Sharing the kinetic energy among the terms of the potential −4/√r + 4r + r⁴

In the continuum in three dimensions, H = −∇² + V(r) (ħ = 1, mass ½), with V(r) = −4/√r + 4r + r⁴. Bound the lowest level E for ℓ = 1, ℓ = 3 and ℓ = 5 by splitting H into three one-term problems. Errors, in brackets, are relative to the kinetic energy.

Bounds are rounded outwards (lower ones down, upper ones up), and the scaled levels ε are rounded down. Errors come from the printed numbers.

Give each term a share x of T = −∇². The lowest level of a sum is at least the sum of the lowest levels, which by scaling are 4^(4/3) ε/x^(1/3) for −4/√r, 4^(2/3) x^(1/3) ε for 4r and x^(2/3) ε for r⁴. Each ε is the level for coefficients of unit size. It depends on λ, where the centrifugal term is (λ² − ¼)/r². Validated node counts bound ε from below. The best shares make ⟨T⟩ equal in the pieces' own ground states. Next, λ²/r² can have its own shares y, so that a piece's kinetic part is proportional to x(−d²/dr² − 1/(4r²)) + yλ²/r², and its own λ is λ√(y/x). The best y make the pieces agree on ⟨1/r²⟩ too. Moments are uncertified, as is a piece's slack, which is its energy in the true state minus its lowest level. Errors are measured from the middle of the true level's interval.

For ℓ = 1, λ = 1.5, and the true level has 7.15478 < E < 7.15479, ⟨T⟩ ≈ 6.01 and ⟨1/r²⟩ ≈ 1.62. With ε = −0.286611, 3.36125 and 7.10844, equal shares give −2.625 + 5.873 + 3.417, or E ≥ 6.66 (8.2%), and ⟨T⟩ ≈ 2.62, 5.87 and 6.83. Shares 0.18, 0.324 and 0.496 give −3.223 + 5.817 + 4.454, or E ≥ 7.04 (1.9%), with ⟨T⟩ ≈ 5.97, 5.98 and 5.99, and ⟨1/r²⟩ ≈ 1.88, 1.68 and 1.49. With both kinds of share:
term | x | y | own λ | ε | level | ⟨1/r²⟩ | share of slack
−4/√r | 0.094 | 0.231 | 2.3514 | −0.228834 | −3.1956 | 1.62 | 41%
4r | 0.28 | 0.347 | 1.6698 | 3.51949 | 5.8019 | 1.62 | 26%
r⁴ | 0.626 | 0.422 | 1.2316 | 6.17425 | 4.5182 | 1.62 | 33%
This sums to E ≥ 7.124 (0.51%), so y removes 73% of the error. The radial function r exp(−½(r/b)²) has ⟨H⟩ ≈ 2.5/b² − 3.40922/√b + 6.018022b + 8.75b⁴. At b = 0.644 that is 6.02793 − 4.24827 + 3.87561 + 1.50505, so E ≤ 7.1604 (0.093%).

For ℓ = 3, λ = 3.5, and the true level has 16.82150 < E < 16.82151, ⟨T⟩ ≈ 11.3 and ⟨1/r²⟩ ≈ 0.703. With ε = −0.184006, 5.05092 and 14.9234, equal shares give −1.69 + 8.82 + 7.17, or E ≥ 14.3 (22%), and ⟨T⟩ ≈ 1.69, 8.82 and 14.3. Shares 0.0802, 0.231 and 0.6888 give −2.7093 + 7.8093 + 11.6394, or E ≥ 16.739 (0.73%), with ⟨T⟩ ≈ 11.3, 11.3 and 11.3, and ⟨1/r²⟩ ≈ 0.782, 0.736 and 0.685. With both kinds of share:
term | x | y | own λ | ε | level | ⟨1/r²⟩
−4/√r | 0.031 | 0.0942 | 6.1012 | −0.132745 | −2.6831 | 0.704
4r | 0.16 | 0.252 | 4.3925 | 5.71682 | 7.8205 | 0.705
r⁴ | 0.809 | 0.6538 | 3.1464 | 13.4443 | 11.6727 | 0.704
This sums to E ≥ 16.810 (0.10%), so y removes 86% of the error. The radial function r³ exp(−½(r/b)^2.2) has ⟨H⟩ ≈ 5.6917/b² − 3.01115/√b + 7.36179b + 15.2721b⁴. At b = 0.71 that is 11.29082 − 3.57358 + 5.22687 + 3.88090, so E ≤ 16.8251 (0.032%).

For ℓ = 5, λ = 5.5, and the true level has 26.98357 < E < 26.98358, ⟨T⟩ ≈ 17.4 and ⟨1/r²⟩ ≈ 0.477. With ε = −0.141309, 6.49301 and 23.9406, equal shares give −1.29 + 11.34 + 11.51, or E ≥ 21.5 (32%), and ⟨T⟩ ≈ 1.29, 11.3 and 23.0. Shares 0.0475, 0.176 and 0.7765 give −2.4775 + 9.1690 + 20.2253, or E ≥ 26.916 (0.39%), with ⟨T⟩ ≈ 17.4, 17.4 and 17.4, and ⟨1/r²⟩ ≈ 0.517, 0.496 and 0.471. With both kinds of share:
term | x | y | own λ | ε | level | ⟨1/r²⟩
−4/√r | 0.016 | 0.0535 | 10.057 | −0.097481 | −2.45637 | 0.477
4r | 0.11 | 0.19 | 7.2284 | 7.61998 | 9.20008 | 0.476
r⁴ | 0.874 | 0.7565 | 5.1170 | 22.1344 | 20.23370 | 0.477
This sums to E ≥ 26.9774 (0.035%), so y removes 91% of the error. The radial function r⁵ exp(−½(r/b)^2.3) has ⟨H⟩ ≈ 9.488227/b² − 2.81285/√b + 8.31084b + 22.60885b⁴. At b = 0.739 that is 17.37385 − 3.27208 + 6.14171 + 6.74305, so E ≤ 26.9866 (0.017%).